Choosing N-representability conditions beyond P, Q and G: 8 electrons in 6 orbitals of the molecule N=CON

The molecule CH₄N₂O (SMILES N=CON, with its heavy atoms numbered from the left). Bond lengths in Å: N1–C 1.24; N1–H5 1.02. We keep 8 electrons in 6 delocalized RHF/6-31G* orbitals, named by their main parts, and freeze the other 24. Filled in the mean field: 1 = σ(N1–H5) + sp(N1), 2 = p(O) + π(N1–C), 3 = σ(N1–H5) − sp(N1), 4 = p(O) − π(N1–C). Empty: 5 = π*(N1–C), 6 = σ*(N1–H5).

H = Σ h_pq E_pq + ½ Σ (pq|rs)(E_pq E_rs − δ_qr E_ps), where E_pq = a_p†a_q + b_p†b_q, and a and b annihilate up and down electrons. Our bounds are for this finite model, defined by these rounded integrals, with h_pq = h_qp, (pq|rs) = (qp|rs) = (rs|pq) and all others zero. Repulsion integrals under 8 were replaced by their mean field. All energies are in millihartree.
h11 = −3947, h22 = −2828, h33 = −3547, h44 = −3226, h55 = −2898, h66 = −2764, h13 = 15, h16 = −483, h24 = 252, h25 = −94, h36 = −162, h45 = 435
(11|11) = 752, (11|22) = 243, (11|33) = 558, (11|44) = 436, (11|55) = 426, (11|66) = 662, (22|22) = 593, (22|33) = 256, (22|44) = 373, (22|55) = 373, (22|66) = 239, (33|33) = 650, (33|44) = 453, (33|55) = 448, (33|66) = 506, (44|44) = 462, (44|55) = 463, (44|66) = 400, (55|55) = 528, (55|66) = 390, (66|66) = 667
(13|13) = 76, (14|14) = 35, (15|15) = 34, (16|16) = 145, (24|24) = 112, (25|25) = 56, (34|34) = 25, (35|35) = 22, (36|36) = 56, (45|45) = 127, (46|46) = 13, (56|56) = 14
(11|13) = 27, (11|16) = 88, (11|24) = −86, (11|25) = 29, (11|36) = −20, (11|45) = −149, (22|13) = 11, (22|16) = 18, (22|24) = 130, (22|25) = 40, (22|36) = 13, (22|45) = 86, (33|13) = −57, (33|16) = 100, (33|24) = −93, (33|25) = 19, (33|36) = 56, (33|45) = −134, (44|13) = −10, (44|16) = 81, (44|24) = −42, (44|25) = 10, (44|36) = 39, (44|45) = −52, (55|13) = −13, (55|16) = 84, (55|24) = −67, (55|25) = −37, (55|36) = 40, (55|45) = −11, (66|13) = 54, (66|16) = 20, (66|24) = −73, (66|25) = 23, (66|36) = −28, (66|45) = −122
(12|14) = −11, (12|15) = 10, (13|16) = −41, (13|36) = −13, (13|45) = 19, (14|15) = −33, (14|34) = −12, (14|35) = 14, (14|46) = 16, (14|56) = −18, (15|34) = 13, (15|35) = −16, (15|46) = −16, (15|56) = 18, (16|24) = −28, (16|25) = 11, (16|36) = 53, (16|45) = −52, (23|34) = −8, (24|25) = 44, (24|36) = −14, (24|45) = 52, (25|45) = −37, (34|35) = −21, (36|45) = −10, (46|56) = −13

How cheaply can we bound the energy E of the lowest singlet to within 0.1? The variational 2-RDM (two-electron reduced density matrix) lower bound, or bootstrap, is a semidefinite program. Its unknowns are the one- and two-body moments (expectation values), and it minimizes ⟨H⟩ under conditions that the true state meets. The moments that it finds, the minimizer, need not be those of any state. They can be taken real, and averaged over spin rotations and the changes of orbitals' signs that leave H unchanged. We start with the sum rules ⟨N⟩ = 8, ⟨E_pq N⟩ = 8⟨E_pq⟩ and ⟨S²⟩ = 0, and with ⟨O†O⟩ ≥ 0 for every O that removes two electrons (the P condition), adds two (Q) or moves one (G). At each step we try further conditions, going on to larger ones, up to a limit, if none gains much. We shortlist them by their results, and from that list keep the cheapest that meets the target, or else the cheapest that gains at least two thirds as much as the best.

For orbital 1, say, n1 = E11, m1 = 2 − n1, S1 is its spin, and z1, s1 and d1 project on zero, single and double occupation. A configuration lists the number of electrons in each orbital. The upper bound comes from a trial state, here the lowest singlet eigenvector, at −15906.377. Its main configurations, with their weights rounded down, are 222200 95.8%, 222020 2.3%, 022202 0.47%, 212120 0.43%, 122111 0.25%, 121202 0.21%. Numbers are computed in floating point unless they are called proved. Proved bounds are rounded outwards. Unproved energies and gains can be off by 1 in their last digit, as we round them so that they add up. Working uses the printed numbers, an expectation value given without working uses the unrounded moments, and a 0 may be a small number rounded.

Step 1. P, Q and G give −15908.431, which leaves a gap of 2.054. We show a few of the moments, rounded, in units of 10⁻⁴. We mostly pick ones that differ a lot from the trial state's, or that a test below depends on.
moment | meaning | trial state | minimizer
d6 | σ*(N1–H5) doubly occupied | 84 | 95
m1n5 | holes in orbital 1 times electrons in π*(N1–C) | 50 | 109
n5n6 | electrons in π*(N1–C) times electrons in σ*(N1–H5) | 40 | 136
S4·S6 | spin correlation of orbital 4 and σ*(N1–H5) | 6 | 10
S5·S6 | spin correlation of π*(N1–C) and σ*(N1–H5) | −15 | −17
E61² | a pair from orbital 1 to σ*(N1–H5) | −1390 | −1488
E51E64 | electrons from orbital 1 to π*(N1–C) and from orbital 4 to σ*(N1–H5) | 92 | 201
Against the trial state, the minimizer changes the terms of H that move no electrons by +2.44. Among the others, it saves most on moving a pair from orbital 1 to σ*(N1–H5) (−1.42), then two electrons from orbitals 1 and 4 to π*(N1–C) and σ*(N1–H5) (−1.37), then a pair from orbital 3 to σ*(N1–H5) (−0.99).
With K = n5 + n6 electrons excited, ⟨K(K − 1)⟩/⟨K⟩ would be 1 for double excitations alone. It is 1.02 in the trial state and 1.24 in the minimizer, whose excitations come in larger bunches.

Erdahl's T1 condition is ⟨O†O + OO†⟩ ≥ 0 for any sum O of products of three annihilators. The three-body terms cancel. T2 is like T1, but for products of a creator followed by two annihilators. The negative eigenvalues of the whole T1 matrix, over spin orbitals, add up to −206 in those units, with most weight on products of the orbitals 146 (11%), 166 (10%), 156 (10%) and 456 (8%). Those of T2 add up to −1669, led by 4†16 (4%), 6†16 (4%), 6†56 (4%) and 6†46 (4%).

To find the numbered tests, we scan thousands of simple inequalities at the minimizer, and pick a few that it breaks, favouring short ones with a large estimated gain. For contrast, we sometimes add one that it meets.

(1) The spin of σ*(N1–H5) can't pair fully with orbital 1 and π*(N1–C) at once. They have spin j ≤ 1, and its product with a spin ½ is at least −(j + 1)/2. So S6·(S1 + S5) ≥ −s6.
⟨s6 + S1·S6 + S5·S6⟩ = 20 + (−12) + (−17) = −9, which is impossible. The trial state gives 1.

(2) The spin of orbital 4 can couple to σ*(N1–H5) only while that holds one electron, and S4·S6 is −¾ in a singlet and ¼ in a triplet. So S4·S6 ≤ ¼ s6.
⟨¼ s6 − S4·S6⟩ = ¼(20) − 10 = −5, which is impossible. The trial state gives 0.5.

Braces limit O to some orbitals. Three sets in braces give the orbitals for each of O's three factors. Doublet or quartet limits O to that spin. We can ask that a few orbitals have a positive reduced density matrix, with only the electron numbers and spins that the other orbitals can complete. Its higher moments are new unknowns, shared with any other condition on those orbitals.
A condition's cost is its number of Lagrange multipliers: one for an equation or inequality, and r(r + 1)/2 for each spin block with r rows, which makes 2034 for P, Q and G. Its least eigenvalue is that of its matrix at the current minimizer, in the moments' units, with a row for each distinct product of operators. Its gain is the rise in the bound when we add it and solve again. A density matrix has a row for each allowed state. Higher moments are chosen to make the least eigenvalue as large as possible, even where kept conditions share them.
To search for good orbitals for a type of condition, we estimate the gains of many choices, solve with up to three of the most promising, and list the best. Other candidates may just take the orbitals of a numbered test. In all we solve with 18 conditions, and list 8.
condition | cost | least eigenvalue | gain
(1) alone | 1 | – | 0.073
(2) alone | 1 | – | 0.040
doublet T1 on {1,3,6} | 36 | −7.9 | 0.334
T1 on {1,3,6} | 37 | −7.9 | 0.334
T2 on {1,3} | 39 | −2.3 | 0.012
density matrix of {1,5,6} | 91 | −0.89 | 0.260
doublet T2 on {2,4,5}†{1,6}{1,3,6} | 300 | −17 | 0.832
T2 on {2,4,5}†{1,6}{1,3,6} | 345 | −17 | 0.832
We keep doublet T2 on {2,4,5}†{1,6}{1,3,6}, and the gap falls to 1.222.

Step 2.
moment | meaning | trial state | minimizer
d6 | σ*(N1–H5) doubly occupied | 84 | 90
m1m4 | holes in orbital 1 times holes in orbital 4 | 34 | 58
m1n5 | holes in orbital 1 times electrons in π*(N1–C) | 50 | 102
n5n6 | electrons in π*(N1–C) times electrons in σ*(N1–H5) | 40 | 123
E63² | a pair from orbital 3 to σ*(N1–H5) | −702 | −842
⟨K(K − 1)⟩/⟨K⟩ is 1.21, against 1.02 in the trial state.

The negative eigenvalues of T1 add up to −104, led by 166 (16%), 455 (11%), 456 (9%) and 116 (7%). Those of T2 add up to −1010, led by 1†16 (5%), 4†16 (4%), 3†16 (4%) and 5†16 (4%).

(3) This tests the amplitude for moving a pair from orbital 1 to orbital 4 with the T2 operators u = E46a1, v = E14a6 and w = E16a4, writing (u,v) for ⟨u†v + vu†⟩.
(u,u) = ⟨m1 − ½ m1m4 − ½ m1n6 + ½ m4n6 − 2 S4·S6⟩ = 153 − ½(58) − ½(284) + ½(80) − 2(8) = 6
(v,v) = ⟨m4 − ½ m1m4 + ½ m1n6 − ½ m4n6 − 2 S1·S4⟩ = 557 − ½(58) + ½(284) − ½(80) − 2(−14) = 658
(w,w) = ⟨m4 − ½ m1m4 + ½ m1n6 − ½ m4n6 − 2 S1·S6⟩ = 557 − ½(58) + ½(284) − ½(80) − 2(−13) = 656
(u,v) = ⟨−½ E41²⟩ = −½(90) = −45
(u,w) = ⟨−½ E41²⟩ = −½(90) = −45
(v,w) = ⟨−½ m4 + ¼ m1m4 − ¼ m1n6 + ¼ m4n6 + S1·S4 + S1·S6 − S4·S6⟩ = −½(557) + ¼(58) − ¼(284) + ¼(80) + (−14) + (−13) − 8 = −350
For O = 7u + v + w, (O,O) = 49(6) + 658 + 656 + 14(−45) + 14(−45) + 2(−350) = −352, which is impossible. The trial state gives 356.

(4) W = 3 S5·S6 − 5 S4·S6 vanishes unless σ*(N1–H5) has an unpaired electron. If only orbital 5 has one too, W ≥ −9/4, and if only 4 has, W ≥ −5/4. If both have, W is −½ in the quartet and −3 or 4 in the doublets. So W ≥ −3 s6.
⟨3 s6 + 3 S5·S6 − 5 S4·S6⟩ = 3(26) + 3(−16) − 5(8) = −10, which is impossible. The trial state gives 5.1. Mixing in 10/15.1 ≈ 66% of the trial state would repair it, so alone it can close at most that much of the gap.

A triangle inequality says that the probabilities of an occupation pattern on three spin orbitals and of its opposite have a nonnegative sum.
We solve with 18 conditions, and list 10.
condition | cost | least eigenvalue | gain
(4) alone | 1 | – | 0.010
(3) with any coefficients | 6 | −6.6 | 0.028
T2 on {1,3} | 39 | −1.2 | 0.003
density matrix of {1,4,6} | 91 | −0.81 | 0.215
density matrix of {4,5,6} | 91 | −0.27 | 0.023
doublet T2 on {4,5,6}†{1,6}{5,6} | 231 | −11 | 0.092
T2 on {4,5,6}†{1,6}{5,6} | 276 | −11 | 0.131
doublet T1 on {1,5}{3,4,6}{1,3,4,6} | 378 | −7.1 | 0.154
T1 on {3,6}{1,3,4}{1,5,6} | 396 | −7.0 | 0.127
all triangle inequalities | 440 | 1.3 | 0.000
We keep the density matrix of {1,4,6}, and the gap falls to 1.007.

Step 3.
moment | meaning | trial state | minimizer
d6 | σ*(N1–H5) doubly occupied | 84 | 88
m1n5 | holes in orbital 1 times electrons in π*(N1–C) | 50 | 87
n5n6 | electrons in π*(N1–C) times electrons in σ*(N1–H5) | 40 | 102
S5·S6 | spin correlation of π*(N1–C) and σ*(N1–H5) | −15 | −18
E61E54 | electrons from orbital 1 to σ*(N1–H5) and from orbital 4 to π*(N1–C) | 825 | 895

The negative eigenvalues of T1 add up to −90, led by 455 (12%), 166 (12%), 456 (8%) and 116 (8%). Those of T2 add up to −808, led by 5†16 (4%), 1†36 (4%), 4†16 (4%) and 1†16 (3%).

(5) W = 2 S5·S6 + S1·S6 vanishes unless σ*(N1–H5) has an unpaired electron. If only orbital 5 has one too, W ≥ −3/2, and if only 1 has, W ≥ −¾. If both have, W is ¾ in the quartet and −¾ ± ½√3 in the doublets. So, rounding down, W ≥ −(13/8) s6.
⟨(13/8) s6 + 2 S5·S6 + S1·S6⟩ = (13/8)(28) + 2(−18) + (−12) = −2.5, which is impossible. The trial state gives 3.1.

T2′ extends T2 by letting each of its two squares add its own single annihilators, on any of the same orbitals, to O.
We solve with 27 conditions, and list 12. From a long list like this one we also drop some at random, but never the best of all.
condition | cost | least eigenvalue | gain
density matrix of {1,5,6} | 91 | −0.27 | 0.075
T1 on {1}{1,3,4}{4,5,6} | 120 | −2.2 | 0.016
doublet T2 on {1,3,4}†{1,3}{5,6} | 300 | −4.3 | 0.073
doublet T1 on {1,5}{1,3,6}{3,4,6} | 325 | −5.3 | 0.068
doublet T1 on {1,5}{3,4,6}{1,3,4,6} | 378 | −5.3 | 0.072
T2 on {1,3,5}†{1,3}{4,6} | 378 | −4.6 | 0.071
T2′ on {1,3,6} | 606 | −4.8 | 0.078
T1 on {1,3,4,5,6} | 875 | −7.3 | 0.113
T1 on {3,6}{1,5,6}{1,2,3,4,5} | 925 | −7.0 | 0.082
T2′ on {4,5,6}†{5,6}{1,4,6} | 981 | −8.4 | 0.163
T2′ on {1,3,5}†{5,6}{1,3,4,5,6} | 1942 | −6.2 | 0.220
doublet T1 | 2485 | −10 | 0.408
We keep doublet T1, and the gap falls to 0.599.

Step 4.
moment | meaning | trial state | minimizer
m2n6 | holes in orbital 2 times electrons in σ*(N1–H5) | 2 | 16
m3n5 | holes in orbital 3 times electrons in π*(N1–C) | 20 | 40
n5n6 | electrons in π*(N1–C) times electrons in σ*(N1–H5) | 40 | 74
E61² | a pair from orbital 1 to σ*(N1–H5) | −1390 | −1412
E61E54 | electrons from orbital 1 to σ*(N1–H5) and from orbital 4 to π*(N1–C) | 825 | 859
Against the trial state, the minimizer changes the terms of H that move no electrons by +0.89. Among the others, it saves most on moving two electrons from orbitals 1 and 4 to π*(N1–C) and σ*(N1–H5) (−0.39), then a pair from orbital 1 to σ*(N1–H5) (−0.32), then a pair from orbital 3 to σ*(N1–H5) (−0.29).

The whole T1 matrix has hardly any negative part. The negative eigenvalues of T2 add up to −457, led by 1†36 (4%), 5†56 (3%), 6†56 (3%) and 5†45 (3%).

We solve with 8 conditions, and list 5.
condition | cost | least eigenvalue | gain
density matrix of {1,4,5,6} | 507 | −0.35 | 0.344
T2′ on {1,3,5}†{5,6}{1,3,4,5,6} | 1942 | −3.3 | 0.095
doublet T2 on {1,3,5,6}†{5,6}{1,3,4,5,6} | 2080 | −3.8 | 0.112
all of T1 | 2695 | 0 | 0.000
T2 on {1,3,4,5,6}†{1,5,6}{1,3,4,5} | 6085 | −5.7 | 0.259
We keep the density matrix of {1,4,5,6}, and the gap falls to 0.255.

Step 5. The unit is now 10⁻⁵.
moment | meaning | trial state | minimizer
m2m3 | holes in orbital 2 times holes in orbital 3 | 4 | 53
m2n6 | holes in orbital 2 times electrons in σ*(N1–H5) | 22 | 82
n5n6 | electrons in π*(N1–C) times electrons in σ*(N1–H5) | 402 | 478
E52² | a pair from orbital 2 to π*(N1–C) | −7458 | −7787
E61E54 | electrons from orbital 1 to σ*(N1–H5) and from orbital 4 to π*(N1–C) | 8247 | 8433

The whole T1 matrix has hardly any negative part. The negative eigenvalues of T2 add up to −1386, led by 1†36 (4%), 3†26 (3%), 2†45 (3%) and 2†34 (3%).

(6) An odd number of electrons in orbitals 1, 3, 4 and 6 leaves a net spin. With Y = m1 + m3 + m4 − n6 − 1 and T = S1 + S3 + S4 + S6, Y + 2Tz is odd, so its square is at least 1, and averaging over rotations gives 3Y² + 4T² ≥ 3.
⟨Y²⟩ = ⟨1 − m1 − m3 − m4 + 3 n6 + 2 z1 + 2 z3 + 2 z4 + 2 d6 + 2 m1m3 + 2 m1m4 − 2 m1n6 + 2 m3m4 − 2 m3n6 − 2 m4n6⟩ = 99203.1
⟨T²⟩ = ⟨¾ s1 + ¾ s3 + ¾ s4 + ¾ s6 + 2 S1·S3 + 2 S1·S4 + 2 S1·S6 + 2 S3·S4 + 2 S3·S6 + 2 S4·S6⟩ = 598.3
⟨3Y² + 4T² − 3⟩ = 3(99203.1) + 4(598.3) − 300000 = 2.5, so it holds. The trial state gives 4.5.

We solve with 8 conditions, and list 6.
condition | cost | least eigenvalue | gain
density matrix of {1,3,4,6} | 507 | −0.87 | 0.073
T2 on {1,2,3,4} | 2380 | −6.6 | 0.006
all of T1 | 2695 | 0 | 0.000
doublet T2 on {1,2,3,4}†{1,2,3}{1,3,4,5,6} | 5460 | −17 | 0.021
T2′ on {1,2,3,4}†{1,2,3,4,5,6}{1,2,3,4,5,6} | 14076 | −29 | 0.126
doublet T2 on {1,2,3,4,5}†{1,2,3,4,5}{2,3,4,5,6} | 14535 | −20 | 0.091
We keep T2′ on {1,2,3,4}†{1,2,3,4,5,6}{1,2,3,4,5,6}, and the gap falls to 0.129.

We stop here, as the conditions have grown too costly.

These five additions cost 17459, and fall short of the target. Leaving out each addition in turn would lose 0.000, 0.000, 0.107, 0.027 and 0.126. For comparison, P, Q and G would leave 0.693 with all of T1 at a cost of 2695, or 0.021 with all of T2′ at a cost of 30201.

For the conditions that we kept, the Lagrange multipliers write H as a constant plus terms with nonnegative expectation values (a sum-of-squares certificate, too long to print). Rounding them and the trial state, checking in exact arithmetic and rounding the result outwards proves −15906.506 ≤ E ≤ −15906.376.
Evaluating the certificate in the trial state shows where the remaining gap is, rounded so as to add up: 0.009 in P, 0.007 in Q, 0.047 in G, 0.001 in the density matrix of {1,4,6}, 0.024 in doublet T1, 0.008 in the density matrix of {1,4,5,6} and 0.033 in T2′ on {1,2,3,4}†{1,2,3,4,5,6}{1,2,3,4,5,6}. The other condition has under 0.001.